Charge transfer with seven strictly correlated electrons on 9 sites of a face-centred cubic lattice

A finite lattice model has seven electrons, at most two per site. With coordinates in units of 1/√2, the sites are A (1,1,0), B (0,2,0), C (1,0,1), D (0,1,1), E (1,2,1), F (3,2,1), G (0,3,1), H (1,4,1), J (1,3,2). The Coulomb pair energy 60/r is rounded to w = 60, 42, 35, 30, 27, 21 at squared distances r² = 1, 2, 3, 4, 5, 8. A pair on one site has w = 120. For 0 ≤ x ≤ 1 the mean occupations are ρ = A 0.8, B 0.7, C 0.5, D 0.7, E 2 − x, F 0.5, G 0.7, H 0.4 + x, J 0.7. A plan is a mixture of configurations (lists of occupied sites) with these means, and V(x) is the least mean repulsion of any plan.

The pair energies are
    A   B   C   D   E   F   G   H   J
A 120  60  60  60  60  35  35  27  30
B     120  35  60  60  27  60  35  35
C         120  60  42  30  27  21  27
D             120  60  27  42  27  35
E                 120  42  60  42  60
F                     120  27  30  35
G                         120  60  60
H                             120  60
J                                 120

Lower bounds. For a potential u on the sites, let c be the least of repulsion minus summed u over the 2304 configurations. Averaging over a plan gives V(x) ≥ c + Σ u_i ρ_i(x), a line of slope u_H − u_E. Each u below is optimal at the stated x, and a configuration that attains c is in brackets.
1. At x = 0, u = (102, 122, 32, 111, 222, 0, 106, 27, 79) has c = 1113 − 885 = 228 (ABCEEGJ) and Σuρ = 845 − 195x, so V ≥ 1073 − 195x.
2. At x = 1, u = (100, 109, 40, 107, 180, 0, 116, 115, 89) has c = 956 − 749 = 207 (ABCEGHJ) and Σuρ = 800.7 − 65x, so V ≥ 1007.7 − 65x.
3. Lines 1 and 2 cross at x ≈ 0.50, where u = (96, 114, 35, 107, 197, 0, 121, 58, 93) has c = 956 − 714 = 242 (ABCEGHJ) and Σuρ = 816 − 139x, so V ≥ 1058 − 139x.
4. Lines 1 and 3 cross at x ≈ 0.27, where u = (102, 112, 43, 107, 207, 0, 125, 50, 97) has c = 1113 − 893 = 220 (ABCEEGJ) and Σuρ = 845.8 − 157x, so V ≥ 1065.8 − 157x.
5. Lines 2 and 3 cross at x ≈ 0.68, where u = (96, 114, 35, 107, 197, 0, 121, 103, 93) has c = 956 − 759 = 197 (ABCEGHJ) and Σuρ = 834 − 94x, so V ≥ 1031 − 94x.
6. Lines 1 and 4 cross at x ≈ 0.19, where u = (102, 118, 32, 107, 218, 0, 102, 27, 79) has c = 1113 − 869 = 244 (ABCEEGJ) and Σuρ = 828.6 − 191x, so V ≥ 1072.6 − 191x.
7. Lines 3 and 4 cross at x ≈ 0.43, where u = (96, 106, 37, 101, 195, 0, 113, 50, 91) has c = 1038 − 770 = 268 (ABCEEHJ) and Σuρ = 793 − 145x, so V ≥ 1061 − 145x.
8. Lines 2 and 5 cross at x ≈ 0.80, where u = (86, 111, 24, 93, 182, 0, 118, 115, 89) has c = 956 − 725 = 231 (ABCEGHJ) and Σuρ = 778.5 − 67x, so V ≥ 1009.5 − 67x.
9. Lines 5 and 8 cross at x ≈ 0.80, where u = (96, 114, 34, 106, 196, 0, 121, 104, 92) has c = 956 − 757 = 199 (ABCEGHJ) and Σuρ = 830.5 − 92x, so V ≥ 1029.5 − 92x.

Upper bounds. At both ends, and wherever the highest line changes, a plan attains it:
x = 0: 0.3 ABCEEGJ + 0.2 ABDEEHJ + 0.2 ADEEFGJ + 0.1 ADEEFGH + 0.1 BCDEEFG + 0.1 BCDEEFH costs 0.3·1113 + 0.2·1113 + 0.2·1070 + 0.1·1018 + 0.1·1043 + 0.1·964 = 1073.
Lines 1 and 6, x = 0.4/4 = 0.1: 0.3 ABCEEGJ + 0.2 ADEEFGH + 0.1 ABDEEHJ + 0.1 ABDEFGJ + 0.1 ADEEFGJ + 0.1 BCDEEFH + 0.1 BCDEEHJ costs 0.3·1113 + 0.2·1018 + 0.1·1113 + 0.1·970 + 0.1·1070 + 0.1·964 + 0.1·1043 = 1053.5.
Lines 6 and 4, x = 6.8/34 = 0.2: 0.3 ADEEFGH + 0.2 ABCEEGJ + 0.2 ABDEFGJ + 0.2 BCDEEHJ + 0.1 ABCEEHJ costs 0.3·1018 + 0.2·1113 + 0.2·970 + 0.2·1043 + 0.1·1038 = 1034.4.
Lines 4 and 7, x = 4.8/12 = 0.4: 0.3 ADEEFGH + 0.2 ABCEGHJ + 0.2 ABDEFGJ + 0.2 BCDEEHJ + 0.1 ABCEEHJ costs 0.3·1018 + 0.2·956 + 0.2·970 + 0.2·1043 + 0.1·1038 = 1003.
Lines 7 and 3, x = 3/6 = 0.5: 0.3 ABCEGHJ + 0.3 ADEEFGH + 0.2 BCDEEHJ + 0.1 ABDEFGJ + 0.1 ABDEFHJ costs 0.3·956 + 0.3·1018 + 0.2·1043 + 0.1·970 + 0.1·907 = 988.5.
Lines 3 and 5, x = 27/45 = 0.6: 0.3 ABCEGHJ + 0.25 ADEEFGH + 0.15 ABDEFHJ + 0.15 BCDEEHJ + 0.05 ABDEGHJ + 0.05 ADEFGHJ + 0.05 BCDEFGH costs 0.3·956 + 0.25·1018 + 0.15·907 + 0.15·1043 + 0.05·1028 + 0.05·914 + 0.05·874 = 974.6.
Lines 5 and 9, x = 1.5/2 = 0.75: 0.3 ABCEGHJ + 0.2 ADEFGHJ + 0.15 ABDEFHJ + 0.15 BCDEEHH + 0.1 ADEEFGH + 0.05 ABDEGHJ + 0.05 BCDEFGH costs 0.3·956 + 0.2·914 + 0.15·907 + 0.15·1053 + 0.1·1018 + 0.05·1028 + 0.05·874 = 960.5.
Lines 9 and 8, x = 20/25 = 0.8: 0.3 ABCEGHJ + 0.3 ADEFGHJ + 0.2 BCDEEHH + 0.1 ABDEFGH + 0.1 ABDEFHJ costs 0.3·956 + 0.3·914 + 0.2·1053 + 0.1·936 + 0.1·907 = 955.9.
Lines 8 and 2, x = 1.8/2 = 0.9: 0.3 ABCEGHJ + 0.3 ADEFGHJ + 0.1 ABDEFHH + 0.1 ABDEHHJ + 0.1 BCDEEHH + 0.1 BCDEFGH costs 0.3·956 + 0.3·914 + 0.1·933 + 0.1·1022 + 0.1·1053 + 0.1·874 = 949.2.
x = 1: 0.3 ABCEGHJ + 0.2 ABDEHHJ + 0.2 ADEFGHJ + 0.1 ADEFGHH + 0.1 BCDEFGH + 0.1 BCDEFHH costs 0.3·956 + 0.2·1022 + 0.2·914 + 0.1·940 + 0.1·874 + 0.1·873 = 942.7.
Mixing neighbouring plans attains it in between, so V is exact throughout. Its greatest sag below its end-to-end chord is 20.22, and relative to that the largest gap was 65% with 2 lines, 18% with 3 or 4, 2.0% with 5 or 6, 0.96% with 7 and 0.46% with 8.

At a kink two potentials are optimal, so their difference stops a combination of counts n from fluctuating:
x | slope | in every optimal plan
0.1 | −195 → −191 | n(BDEG) = 4
0.2 | −191 → −157 | 23n(GH) + 18n(J) + 11n(C) − 6n(B) − 11n(E) = 24, and also n(BGH) = 2
0.4 | −157 → −145 | n(FH) − n(EG) = −1
0.5 | −145 → −139 | 5n(C) + 4n(AF) + 3n(EJ) + n(D) = 15, and also n(BDGH) = 3
0.6 | −139 → −94 | n(H) = 1
0.75 | −94 → −92 | 2n(H) + n(ABFG) = 5
0.8 | −92 → −67 | 14n(H) + 3n(F) − 7n(AC) − 10n(D) − 11n(E) = −11, and also n(ACEF) = 3
0.9 | −67 → −65 | 9n(C) + 8n(AD) + n(FHJ) = 19, and also n(CFHJ) = 3
For any bias b between −139 and −94, V(x) − bx is least at x = 0.6.